A Landau-level droplet of six spin-polarized fermions at L = 20 with Coulomb repulsion: bounds from smaller clusters

Six spin-polarized fermions in the plane are restricted to one Landau level, with orbitals of angular momentum 0, 1, 2, … and total angular momentum L = 20, which leaves 7 states. A pair of relative angular momentum m (odd) has the energy V_m = (2m − 1)!!/(2m)!!, which is 1/r in the lowest level, scaled. Bound the least interaction energy E.

Bounds are rounded outwards (lower ones down, upper ones up), the certificate's constant down, and the first term of each S(x) up. Gaps come from the printed numbers.

The energy is Σ V_m n_m, where n_m ≥ 0 is the mean number of pairs with that m, so conditions on the n_m bound it from below. The m of the 15 pairs sum to 6/2 times the part of L that isn't in the centre of mass, so Σ m n_m ≤ 6·20/2 = 60, a mean m ≤ 4. The optimum, on the convex hull of V_m, is n₃ = 7.5 and n₅ = 7.5, with V₃ = 5/16 and V₅ = 63/256, so E ≥ 7.5·(5/16) + 7.5·(63/256) → 4.18.

The guiding-centre structure factor at wave number √x is a mean square. Averaged over directions, that says S(x) = 3 exp(x/2) + Σ n_m L_m(x) ≥ 0, with Laguerre's L_m. With the first term rounded up, that optimum has S(0.8) ≈ 4.48 + 7.5·(−0.525) + 7.5·(−0.571) ≈ −3.7. Imposing it at 19 points up to x = 5 gives 4.72, at n₁ ≈ 2.68, n₃ ≈ 8.25, n₇ ≈ 2.02 and n₉ ≈ 2.05 (rounded afterwards). The rounded certificate is V_m ≥ 0.5121 − 0.0373 m + 0.124 L_m(0.8) + 0.0339 L_m(1) for m = 1, 3, …, 19, so E ≥ 15·0.5121 − 0.0373·60 − 0.124·4.48 − 0.0339·4.95 ≥ 4.72.

Clusters give another bound. Let e_k(M) be the least energy of k particles with angular momentum M. Any k of the six have the same energy per pair as the whole, and a mean internal M ≤ 20(k − 1)/5, so the lower convex hull of e_k over all M ≤ 20 bounds that energy. Only M near the mean are listed, but the hull also takes in the others, bounded by diagonalization or by the hull for k − 1.
k = 3, mean M ≤ 8: for M = 3 to 13, e₃ ≥ 1.3593, 1.3593, 1.1916, 1.0056, 1.0056, 0.9651, 0.8085, 0.8085, 0.7785, 0.6986, 0.6986. The one internal state at M = 6 has (9 V₁ + 30 V₃ + 9 V₅)/16. The hull rests on M = 6 and 9, so E ≥ (15/3)·[(1/3)·1.0056 + (2/3)·0.8085] ≥ 4.37.
k = 4, mean M ≤ 12: for M = 7 to 17, e₄ ≥ 2.5131, 2.361, 2.1831, 2.0142, 2.0142, 1.9015, 1.8523, 1.6933, 1.6933, 1.6519, 1.6131. The hull rests on M = 10 and 14, so E ≥ (15/6)·[(1/2)·2.0142 + (1/2)·1.6933] ≥ 4.63.
k = 5, mean M ≤ 16: for M = 11 to 20, e₅ ≥ 3.9222, 3.7823, 3.613, 3.4474, 3.2933, 3.2933, 3.1941, 3.0363, 3.0052, 2.8624. The hull rests on M = 15 and 20, so E ≥ (15/10)·[(4/5)·3.2933 + (1/5)·2.8624] ≥ 4.81.

From above, the best single configuration, in the orbitals 0, 2, 3, 4, 5, 6, has n₁, n₃, …, n₁₅ ≈ 4.93, 3.97, 2.35, 2.11, 1.19, 0.45, 0, 0 and, from all its unrounded n_m, E ≤ 5.03. Diagonalization gives 4.57, 4.36, 2.36, 1.97, 1.22, 0.47, 0.05, 0 and E ≤ 4.96.
bound | largest matrix | E ≥ | gap/4.96 | time
pairs | 1 | 4.18 | 16% | –
pairs and S(x) | 1 | 4.72 | 4.8% | 3 ms
k = 3 | 14 | 4.37 | 12% | 10 ms
k = 4 | 27 | 4.63 | 6.7% | 10 ms
k = 5 | 30 | 4.81 | 3.0% | 10 ms

For L = 17 to 22, the best of these methods, rerun at each L, put E in [5.20, 5.43], [5.05, 5.27], [4.91, 5.11], [4.81, 4.96], [4.70, 4.82], [4.60, 4.82].